Frustrating spins 1 on an 8-site fragment of the face-centred cubic lattice

All 8 sites have spin s = 1. H = Σ J Sᵢ·Sⱼ over 15 bonds:
J = 1 on 1–2, 1–3, 2–7, 3–6, 3–7, 4–6, 4–7, 5–7, 7–8
J = x on 2–3, 2–4, 2–5, 3–4, 4–8, 5–8
As x rises from 0, bound the first point x* at which the ground state's total spin changes.

Bounds are rounded outwards (lower ones down, upper ones up), and the intercepts and slopes of the states' lines are rounded up. Percentages come from the printed bounds.

Write H = A + xB. For x ≤ 0, Lieb–Mattis applies to the sublattices {1,6,7} and {2,3,4,5,8}, of spins 3×1 = 3 and 5×1 = 5, so S = 2. Let E be the lowest energy with S = 2, and F that of the other 8 sectors. Certified diagonalization (<0.1 s) gives, at x = 0:
S | multiplets | energy ≥ | slope ⟨B⟩ ≤
0 | 91 | −9.699 | 0.742
1 | 232 | −10.531 | 2.612
2 | 280 | −11.453 | 5.487
3 | 238 | −10.230 | 5.510
4 | 154 | −8.418 | 5.582
5 | 76 | −5.889 | 5.709
The 3 sectors left out have energy ≥ −2.477.

Split B into solvable pieces, with S(…) summing spins:
  0.5 S(2,3,4)² ≥ 0
  0.5 S₅·S(2,8) ≥ −0.5×1×(2 + 1) = −1.5; likewise S₈·S(4,5)
  0.5 S₂·S₅ ≥ −0.5×1×(1 + 1) = −1; likewise S₄·S₈
Pairs in several pieces get their full J: 2×0.5 = 1 on 2–5, 5–8 (and pairs equivalent by symmetry). Subtract the squares' s(s+1) terms, 1.5×2 = 3. So B ≥ −2×1.5 − 2×1 − 3 = −8. By Weyl, F ≥ −10.531 − 8x while E's state at x = 0 gives E ≤ −11.452 + 5.487x, so x* ≥ 0.921/13.487 ≥ 0.0682.

E and F are concave, so they lie above their chords and below their states' lines ⟨A⟩ + x⟨B⟩. The spin holds while one of E's lines is under F's chords, and has changed once one of F's lines is under E's chords. A coarse scan first finds the spin changed at x = 0.5, so start there.
x = 0.5: E ≥ −8.973 with line −10.837 + 3.731x, and F ≥ −10.018 (S = 0) with line −8.945 − 2.142x.
  −11.452 + 5.487x minus F's chord is −0.921 at 0 and 1.3095 at 0.5, so x* ≥ 0.5×0.921/2.2305 ≥ 0.20.
  −8.945 − 2.142x minus E's chord is 2.508 at 0 and −1.043 at 0.5, so x* ≤ 0.5×2.508/3.551 ≤ 0.36.
x = 0.3: E ≥ −9.871 with line −11.359 + 4.964x, and F ≥ −9.911 (S = 1) with line −10.334 + 1.413x.
  −11.359 + 4.964x minus F's chord is −0.828 at 0 and 0.0412 at 0.3, so x* ≥ 0.3×0.828/0.8692 ≥ 0.2857.
  −10.334 + 1.413x minus E's chord is 1.119 at 0 and −0.0391 at 0.3, so x* ≤ 0.3×1.119/1.1581 ≤ 0.2899.
x = 0.288: E ≥ −9.9301 with line −11.3698 + 4.9993x, and F ≥ −9.9281 (S = 1) with line −10.3511 + 1.4691x.
  [0, 0.288] is safe: at worst, at 0.288, −9.930 < −9.929.
  −11.3698 + 4.9993x minus F's chord is −0.0019016 at 0.288 and 0.04099 at 0.3, so x* ≥ 0.288 + 0.012×0.0019016/0.0428916 ≥ 0.2885.
  −10.3511 + 1.4691x minus E's chord is 0.0021008 at 0.288 and −0.03937 at 0.3, so x* ≤ 0.288 + 0.012×0.0021008/0.0414708 ≤ 0.2887.

So 0.2885 ≤ x* ≤ 0.2887. The width is 0.069% of the lower end, and Weyl's bound reached 24% of that end. To first order in x, S = 1 would cross at (−10.531 + 11.453)/(5.487 − 2.612) ≈ 0.321. Classical spins start to cant near 0.273. Further diagonalization finds a ground state with S = 1 at x = 0.29; S = 0 at x = 0.5 and 1; S = 1 at x = 1.5 and 2; S = 2 at x = 3, 5 and 10.